A band-filling lower bound for the Hubbard model on the diamond lattice at n = 1/2

Spin-½ electrons move on an infinite three-dimensional lattice with sites A and B in each cell. Each cell's bonds, with the far end's cell offset in brackets, are A–B, B–A(1,0,0), B–A(0,1,0), B–A(0,0,1). Each site has four bonds.

  H = −Σ_bonds t T_ij + Σ_sites U d_i,

with T_ij = Σ_σ (c†_iσ c_jσ + h.c.), n_i = n_i↑ + n_i↓ and d_i = n_i↑ n_i↓. Here t = 1 and U = 4. There are n = 1/2 electrons per site, or 1 per cell, and e is the ground-state energy per site. How well does Pauli's principle for the Hubbard operators bound e?

Bounds are rounded outwards (lower ones down, upper ones up). Gaps and percentages come from the printed numbers.

All sites are equivalent, so a ground state averaged over lattice symmetries and spin rotations has ⟨n_iσ⟩ = 1/4. Split c_σ into ξ_σ = c_σ(1 − n_−σ) and η_σ = c_σ n_−σ. Their mean anticommutators are 3/4 and 1/4, with no cross term. On a site Σ_σ η†η = 2d and ξ†η = 0, so for any μ and λ, H − μN is a quadratic form in (ξ, η). Each level ε of the hopping matrix gives it the block [[ε − μ, ε − λ], [ε − λ, ε − μ + 2]]. Since 0 ≤ A†A ≤ {A, A†} for any sum A of these operators, the matching block of occupations lies between 0 and diag(3/4, 1/4). Its least energy f is the sum of the negative eigenvalues of that diagonal matrix times the form's block. They solve E² − τE + D = 0, with τ the product's trace and D its determinant. With both spins,
  e ≥ 0.5μ + 2 avg f(ε),
where avg is the mean over the levels.

At wave vector k the levels solve ε² − 4 − 2 cos k₁ − 2 cos k₂ − 2 cos k₃ − 2 cos(k₁ − k₃) − 2 cos(k₁ − k₂) − 2 cos(k₂ − k₃) = 0. Let w sum the products of t over the walks of j steps from A to each site. By j:
    1: 1 on B(−1,0,0), B(0,−1,0), B(0,0,−1), B. Σw² = 4.
    2: 4 on A; 1 on A(−1,0,0), A(−1,0,1), A(−1,1,0), A(0,−1,0), A(0,−1,1), A(0,0,−1), A(0,0,1), A(0,1,−1), A(0,1,0), A(1,−1,0), A(1,0,−1), A(1,0,0). Σw² = 28.
    3: 7 on 4 sites; 2 on 12 sites; 1 on 12 sites. Σw² = 256.
    4: 28 on A; 12 on 12 sites; 4 on 6 sites; 2 on 24 sites; 1 on 12 sites. Σw² = 2716.
    5: 64 on 4 sites; 30 on 12 sites; 17 on 12 sites; 6 on 16 sites; 3 on 24 sites; 2 on 12 sites; 1 on 12 sites. Σw² = 31504.
    6: 256 on A; 141 on 12 sites; 72 on 6 sites; 42 on 24 sites; 24 on 12 sites; 9 on 24 sites; 6 on 8 sites; 3 on 48 sites; 1 on 12 sites. Σw² = 387136.
The moment M_j = avg ε^j is (−1)^j w at the start, and M_2j = Σw². So M_2 = 4, M_4 = 28, M_6 = 256 and M_8 = 2716, and odd ones vanish.

A site's |t| add up to 4, so x = ε/4 lies in [−1, 1], and any polynomial p(x) ≤ f there gives a bound. It suffices that p ≤ 0, p ≤ τ and p² − τp + D ≥ 0, which exact root isolation confirms. The mean of x^j is M_j/4^j, shown rounded where it is long.
  μ = −0.8, λ = −1.7: τ = ε + 1.3, D = 0.0375ε − 0.121875, p = −1.608x² + 1.015x − 0.191, and −0.4 + 2(−0.191 − 1.608 × 0.25) gives e ≥ −1.5860.
  μ = −1.6, λ = −2.4: τ = ε + 2.1, D = 0.075ε, p = −0.79x⁴ + 1.201x³ − 0.556x² + 0.076x − 0.004, and −0.8 + 2(−0.004 − 0.556 × 0.25 − 0.79 × 0.10938) gives e ≥ −1.2589.
  μ = −1.5, λ = −2.2: τ = ε + 2, D = 0.1125ε + 0.076875, p = 1.561x⁶ − 0.985x⁵ − 2.344x⁴ + 2.149x³ − 0.3x² − 0.078x − 0.004, and −0.75 + 2(−0.004 − 0.3 × 0.25 − 2.344 × 0.10938 + 1.561 × 0.0625) gives e ≥ −1.2257.
For the last, with each entry rounded from its exact value:
ε | τ | D | roots | f | p
−4 | −2.000 | −0.373 | −2.172, 0.172 | −2.172 | −2.173
−3 | −1.000 | −0.261 | −1.215, 0.215 | −1.215 | −1.251
−2 | 0 | −0.148 | −0.385, 0.385 | −0.385 | −0.400
−1 | 1.000 | −0.036 | −0.034, 1.034 | −0.034 | −0.045
0 | 2.000 | 0.077 | 0.039, 1.961 | 0 | −0.004
1 | 3.000 | 0.189 | 0.065, 2.935 | 0 | −0.018
2 | 4.000 | 0.302 | 0.077, 3.923 | 0 | −0.002
3 | 5.000 | 0.414 | 0.084, 4.916 | 0 | −0.022
4 | 6.000 | 0.527 | 0.089, 5.911 | 0 | −0.001

Upper bounds come from trial states. Uncorrelated sites, filled at random so as to minimize just the on-site terms, have energy 0. A Hartree–Fock state with no appreciable local spins and about equal densities on all sites gives e ≤ −1.0023. Separate rods holding 3/4 of the bonds, in matrix-product states of bond dimension 50, give e ≤ −0.8798. A gap is the distance from a lower bound to −1.0023, relative to the energy 1.0023 gained over the uncorrelated sites.

Higher degrees use longer walks:
highest degree allowed | μ | λ | lower bound | gap | seconds
2 | −0.8 | −1.7 | −1.5860 | 58% | 0.3
4 | −1.6 | −2.4 | −1.2589 | 26% | 0.2
6 | −1.5 | −2.2 | −1.2257 | 22% | 0.3
8 | −1.46 | −2.14 | −1.2044 | 20% | 0.3
12 | −1.52 | −2.15 | −1.1921 | 19% | 0.4
16 | −1.51 | −2.09 | −1.1875 | 18% | 0.5
24 | −1.53 | −2.05 | −1.1860 | 18% | 0.6

Bounding the two parts of H separately gives −1.2650 for the free band (at degree 24) and 0 for the on-site term, a gap of 26%. The table's last row closes 30% of that. With λ = μ, so that no multiple of ξ†η = 0 is added to H − μ Σ c†c, degree 24 gives −1.2277 in place of −1.1860.

Anderson's bound instead spreads one cell of H − μN over equivalent terms of an operator h on the sites B000 A001 B001 A010 B010 A011, numbered from 1, and takes its lowest level over all particle numbers. Sites are named by position, so B100 is site B of cell (1,0,0). The best weights, at μ = −1.35, round to
  h = −4(T_12 + T_14 + T_23 + T_36 + T_45 + T_56)/6 + 8(d_1 + d_2 + d_3 + d_4 + d_5 + d_6)/6 + 2.7(n_1 + n_2 + n_3 + n_4 + n_5 + n_6)/6.
With 0, 1, 2, … electrons the lowest levels are about 0.00, −0.88, −1.622, −1.662, −1.661, −1.33, −0.91, 0.91, 2.81, 5.04, 7.31, 10.28, 13.40. The proved minimum gives e ≥ [−1.6616 − 1.35]/2 = −1.5058.
Below, U varies, and new upper bounds are from mean-field states.
U | separate parts | degree 24 | cluster | upper bound
1 | −1.2650 | −1.2223 | −1.6155 | −1.1898
2 | −1.2650 | −1.2022 | −1.5724 | −1.1273
4 | −1.2650 | −1.1860 | −1.5058 | −1.0023
8 | −1.2650 | −1.1729 | −1.4248 | −0.8988
16 | −1.2650 | −1.1622 | −1.3535 | −0.8988
The cluster never beats the degree-24 bound here.

Result: −1.1860 ≤ e ≤ −1.0023, a gap of 18%. The lower bound comes from band filling at degree 24, by a separate certificate that is not shown.